Rotational levels of ²⁸Si¹⁹F⁻ up to J = 80

For the ³Σ⁻ state of ²⁸Si¹⁹F⁻, with electron spin ignored, let ρ = r/(1.709 Å) > 0 be the scaled bond length and z = 1 − 1/ρ. At rotational quantum number J, in cm⁻¹,

H_J = 0.5101(−d²/dρ² + J(J + 1)/ρ²) + V, V = 205200z² − 279000z³ − 24000z⁴ − 254000z⁵ + 2700000z⁶.

The constant B = 0.5101 belongs to the reduced mass 11.315 u. V was fitted to CCSD(T)/def2-TZVPPD energies from 1.49 to 2.17 Å (rms error 3 cm⁻¹ about its unrounded minimum) and made to keep a single well outside that range; the rounded numbers define H_J.

Bound the lowest eigenvalue E(J) for J ≤ 80, and the rotational constant B₀ = 0.5101⟨1/ρ²⟩ of the J = 0 state. All claims are about this model, not about experiment.

Bounds, including the coefficients of linear ones, the range of B₀'s percentage change and any figure marked "at least", are rounded outwards (lower ones down, upper ones up). Gaps and percentages come from the printed numbers.

By Sturm's theorem V ≥ 133680(z − 0.0004)² − 0.07 for all z < 1. The right side is Kratzer's potential, 133680/ρ² − 267253.1/ρ + 133573. Its 1/ρ² term joins the centrifugal one, leaving a Coulomb problem at any J. With g = 133680/0.5101 = 262066.262 and n = ½ + √(g + (J + ½)²),

E(J) ≥ 133680·0.9996²·(1 − g/n²) − 0.07.

At J = 0, n = 512.424322 and E ≥ 260.5; at J = 80, n = 518.714735 and E ≥ 3474.3. The curve 132000z², also under V and with its own g = 258772.790, gives a lower bound β on the next level when n is raised by 1.

Trial functions ρ^p exp(−bρ) have rational moments. For J = 0 take p = 632 and b = 630, so that (1264 − k)⟨zᵏ⁺¹⟩ = (4 − 2k)⟨zᵏ⟩ + k⟨zᵏ⁻¹⟩ and ⟨z⟩ = 0.00316, ⟨z²⟩ = 0.000796777, ⟨z³⟩ = 5.015×10⁻⁶, ⟨z⁴⟩ = 1.89×10⁻⁶, ⟨z⁵⟩ = 9.93×10⁻⁹ and ⟨z⁶⟩ = 7.45×10⁻⁹. The kinetic energy is 0.5101·630²/1263 = 160.300 and ⟨V⟩ = 163.499 − 1.399 − 0.045 − 0.003 + 0.020. The sum ε, rounded up below, is an upper bound, and with the variance σ² Temple's lower bound is ε − σ²/(β − ε).

J | Kratzer's bound | p | b | ε | σ² | β | Temple's bound
0 | 260.5 | 632 | 630 | 322.38 | 239 | 775.1 | 321.84
20 | 473.7 | 632.7 | 630 | 535.19 | 233 | 987.1 | 534.67
40 | 1088.8 | 629.6 | 625 | 1150.83 | 232 | 1599.1 | 1150.31
60 | 2095.0 | 623.76 | 616 | 2161.81 | 232 | 2599.9 | 2161.27
80 | 3474.3 | 617.15 | 605 | 3555.61 | 229 | 3971.6 | 3555.05

At J = 80 the gap between the bounds, relative to the rotational energy 3233, is 2.5% with Kratzer's curve (200 ms) and 0.017% with Temple's (60 ms, given β). Mixing in the powers ρ^(p−2) to ρ^(p+2) gives [3555.47624, 3555.47691], or 2.1×10⁻⁵% (3 ms, given β, p and b), and with ρ^(p−4) to ρ^(p+4) the gap is 3.1×10⁻⁸% (6 ms). Those nine functions give 322.250582 ≤ E(0) ≤ 322.250584, 535.068901 ≤ E(20) ≤ 535.068903, 1150.707288 ≤ E(40) ≤ 1150.707290, 2161.677540 ≤ E(60) ≤ 2161.677542 and 3555.476829 ≤ E(80) ≤ 3555.476830.

H_J is linear in λ = J(J + 1), so E is a minimum of linear functions and concave in λ. It lies above the chord from λ = 0 to 6480, and below the line given by the J = 0 trial function, whose ⟨1/ρ²⟩ is 1260²/(1264·1263). For all 81 values of J at once,

322.25 + 0.498954λ ≤ E(J) ≤ 322.38 + 0.507278λ.

At J = 40 (λ = 1640) this reads 1140.53456 ≤ E ≤ 1154.31592. The chord loses 10 there, against 62 for Kratzer's curve.

B₀ is the slope at λ = 0, so it lies between the slopes of the chords on either side. The operator is just as well defined for the unphysical λ = ±¼. Thirteen functions give E ≥ 322.123771918 at λ = −¼, E ≤ 322.250583084 at 0 and E ≥ 322.377394088 at ¼, so 0.50724401 ≤ B₀ ≤ 0.50724467. Zero-point motion thus changes the rotational constant of ²⁸Si¹⁹F⁻ by −0.5599% to −0.5597%. Dunham's first-order estimate, with ω = 2√(0.5101·205200) and a₁ = −279000/205200 − 2, is B + 3B²(1 + a₁)/ω = 0.50725336, too high by at least 8.6×10⁻⁶.

Concavity also makes the rigid rotor E(0) + B₀λ an upper bound. Its certified excess, beside the usual centrifugal estimate (0.5101²/205200)λ², is:

J | excess | estimate
20 | [0.22416, 0.22445] | 0.223682
40 | [3.4234, 3.4246] | 3.4105
60 | [17.0861, 17.0886] | 16.9862
80 | [53.7149, 53.7193] | 53.246

At J = 80 the estimate is too low by at least 0.46.

Gaps and ratios use the printed bounds unless stated. Intermediate decimals and uncertified values are each rounded from full precision.